The minimal polynomial of an Ising model with transverse fields on some sites on a triangle

Each site has a spin ½ with Pauli matrices X, Y, Z, and a string is a product of these. Without writing a matrix, find the lowest eigenvalue E₀ of
  (a) H = −Z₁Z₂ − Z₁Z₃ − Z₂Z₃ − X₁
  (b) H = −4Z₁Z₂ − Z₁Z₃ − 4Z₂Z₃ − 3X₂ − 4X₃
  (c) H = 4Z₁Z₂ + Z₁Z₃ + 2Z₂Z₃ − 4X₁ − 3X₃

Bounds are rounded outwards (lower ones down, upper ones up). Percentages come from the rounded numbers as printed, and are rounded up.

(a) In H², only commuting pairs leave cross terms:
  2(−Z₁Z₂)(−Z₁Z₃) = 2Z₂Z₃
  2(−Z₁Z₂)(−Z₂Z₃) = 2Z₁Z₃
  2(−Z₁Z₃)(−Z₂Z₃) = 2Z₁Z₂
  2(−Z₂Z₃)(−X₁) = 2X₁Z₂Z₃
Multiplying on,
  H² = 4 + 2Z₂Z₃ + 2Z₁Z₃ + 2Z₁Z₂ + 2X₁Z₂Z₃
  H³ = −6 − 8Z₁Z₂ − 8Z₁Z₃ − 10Z₂Z₃ − 6X₁ − 2X₁Z₂Z₃
  H⁴ = 32 + 24Z₂Z₃ + 24Z₁Z₃ + 24Z₁Z₂ + 16X₁Z₂Z₃ + 8X₁

Try H⁴ = a + bH + cH² + dH³. Four of the coefficients require
  X₁: −b − 6d = 8
  X₁Z₂Z₃: 2c − 2d = 16
  constant: a + 4c − 6d = 32
  Z₂Z₃: −b + 2c − 10d = 24
The only solution is a = 0, b = −8, c = 8, d = 0, and it fits every string. No lower degree works, so the eigenvalues are exactly the roots of x⁴ − 8x² + 8x = x(x − 2)(x² + 2x − 4). The lowest root is −1 − √5 ≈ −3.2361.

Dividing out that root leaves q(x) = x³ + (−1 − √5)x² + (−2 + 2√5)x, with q(E₀) = −40 − 16√5, and the projector on the lowest level is
  q(H)/q(E₀) = (1/4)[1 + (2√5/5)Z₁Z₂ + (2√5/5)Z₁Z₃ + Z₂Z₃ + (√5/5)X₁ + (√5/5)X₁Z₂Z₃].
Its trace is 8·(1/4) = 2, the number of ground states, and each coefficient in the bracket is that string's mean over them. As a check, ⟨H⟩ = −2√5/5 − 2√5/5 − 1 − √5/5 = −1 − √5.

(b) The cross terms are
  2(−4Z₁Z₂)(−Z₁Z₃) = 8Z₂Z₃
  2(−4Z₁Z₂)(−4Z₂Z₃) = 32Z₁Z₃
  2(−4Z₁Z₂)(−4X₃) = 32Z₁Z₂X₃
  2(−Z₁Z₃)(−4Z₂Z₃) = 8Z₁Z₂
  2(−Z₁Z₃)(−3X₂) = 6Z₁X₂Z₃
  2(−3X₂)(−4X₃) = 24X₂X₃
Multiplying on,
  H² = 58 + 8Z₂Z₃ + 32Z₁Z₃ + 32Z₁Z₂X₃ + 8Z₁Z₂ + 6Z₁X₂Z₃ + 24X₂X₃
  H³ = −96 − 496Z₁Z₂ − 140Z₁Z₃ − 368Z₂Z₃ − 276X₂ − 432X₃ − 96Z₁X₂Z₃ − 32Z₁Z₂X₃ + 96Y₂Y₃
  H⁴ = 6152 + 1440Z₂Z₃ + 3840Z₁Z₃ + 3712Z₁Z₂X₃ + 1440Z₁Z₂ + 696Z₁X₂Z₃ + 2784X₂X₃ + 384X₂ + 512X₃

Try H⁴ = a + bH + cH² + dH³. Four of the coefficients require
  X₂X₃: 24c = 2784
  Y₂Y₃: 96d = 0
  X₂: −3b − 276d = 384
  constant: a + 58c − 96d = 6152
The only solution is a = −576, b = −128, c = 116, d = 0, which fits every string and gives x⁴ − 116x² + 128x + 576. At x = −11.09 − u, it is u⁴ + 44.36u³ + 621.9286u² + 2754.87…u + 15.93…, which has no zero for u ≥ 0, and at x = −11.08 it has the other sign, about −11.55. So the lowest root lies between −11.09 and −11.08.

For comparison, take the state (unnormalized, with Z = 1 on ↑):
  5|↑↑↑⟩ + 2|↑↑↓⟩ + |↑↓↑⟩ + |↑↓↓⟩ on sites 1, 2 and 3, with ⟨X₂⟩ = 14/31, ⟨X₃⟩ = 22/31, ⟨Z₁Z₂⟩ = 27/31, ⟨Z₁Z₃⟩ = ⟨Z₂Z₃⟩ = 21/31
This gives ⟨H⟩ = −4·(27/31) − 21/31 − 4·(21/31) − 3·(14/31) − 4·(22/31) = −343/31 ≤ −11.0645. So −11.09 ≤ E₀ ≤ −11.08, and that state misses at most 0.23% of E₀.

(c) The cross terms are
  2(4Z₁Z₂)(Z₁Z₃) = 8Z₂Z₃
  2(4Z₁Z₂)(2Z₂Z₃) = 16Z₁Z₃
  2(4Z₁Z₂)(−3X₃) = −24Z₁Z₂X₃
  2(Z₁Z₃)(2Z₂Z₃) = 4Z₁Z₂
  2(2Z₂Z₃)(−4X₁) = −16X₁Z₂Z₃
  2(−4X₁)(−3X₃) = 24X₁X₃
Multiplying on,
  H² = 46 + 8Z₂Z₃ + 16Z₁Z₃ − 24Z₁Z₂X₃ + 4Z₁Z₂ − 16X₁Z₂Z₃ + 24X₁X₃
  H³ = 48 + 296Z₁Z₂ + 86Z₁Z₃ + 224Z₂Z₃ − 288X₁ − 330X₃ − 32X₁Z₂Z₃ − 12Z₁Z₂X₃ − 24Y₁Y₃
  H⁴ = 3860 + 864Z₂Z₃ + 1536Z₁Z₃ − 2208Z₁Z₂X₃ + 624Z₁Z₂ − 1472X₁Z₂Z₃ + 2208X₁X₃ − 256X₁ − 192X₃

Try H⁴ = a + bH + cH² + dH³. Four of the coefficients require
  X₁X₃: 24c = 2208
  Y₁Y₃: −24d = 0
  X₁: −4b − 288d = −256
  constant: a + 46c + 48d = 3860
The only solution is a = −372, b = 64, c = 92, d = 0, which fits every string and gives x⁴ − 92x² − 64x + 372. At x = −8.96 − u, it is u⁴ + 35.84u³ + 389.6896u² + 1292.65…u + 4.66…, and at x = −8.95 it is about −8.22. So the lowest root lies between −8.96 and −8.95.

For comparison, take these blocks side by side:
  |↑↑⟩ + 2|↓↑⟩ on sites 1 and 2, with ⟨X₁⟩ = 4/5, ⟨Z₁⟩ = ⟨Z₁Z₂⟩ = −3/5, ⟨Z₂⟩ = 1
  2|↑⟩ + 3|↓⟩ on site 3, with ⟨X₃⟩ = 12/13, ⟨Z₃⟩ = −5/13
A term's mean is the product of its parts' means in the blocks. This gives ⟨H⟩ = 4·(−3/5) + (−3/5)·(−5/13) + 2·(−5/13) − 4·(4/5) − 3·(12/13) = −579/65 ≤ −8.9076. So −8.96 ≤ E₀ ≤ −8.95, and that state misses at most 0.59% of E₀.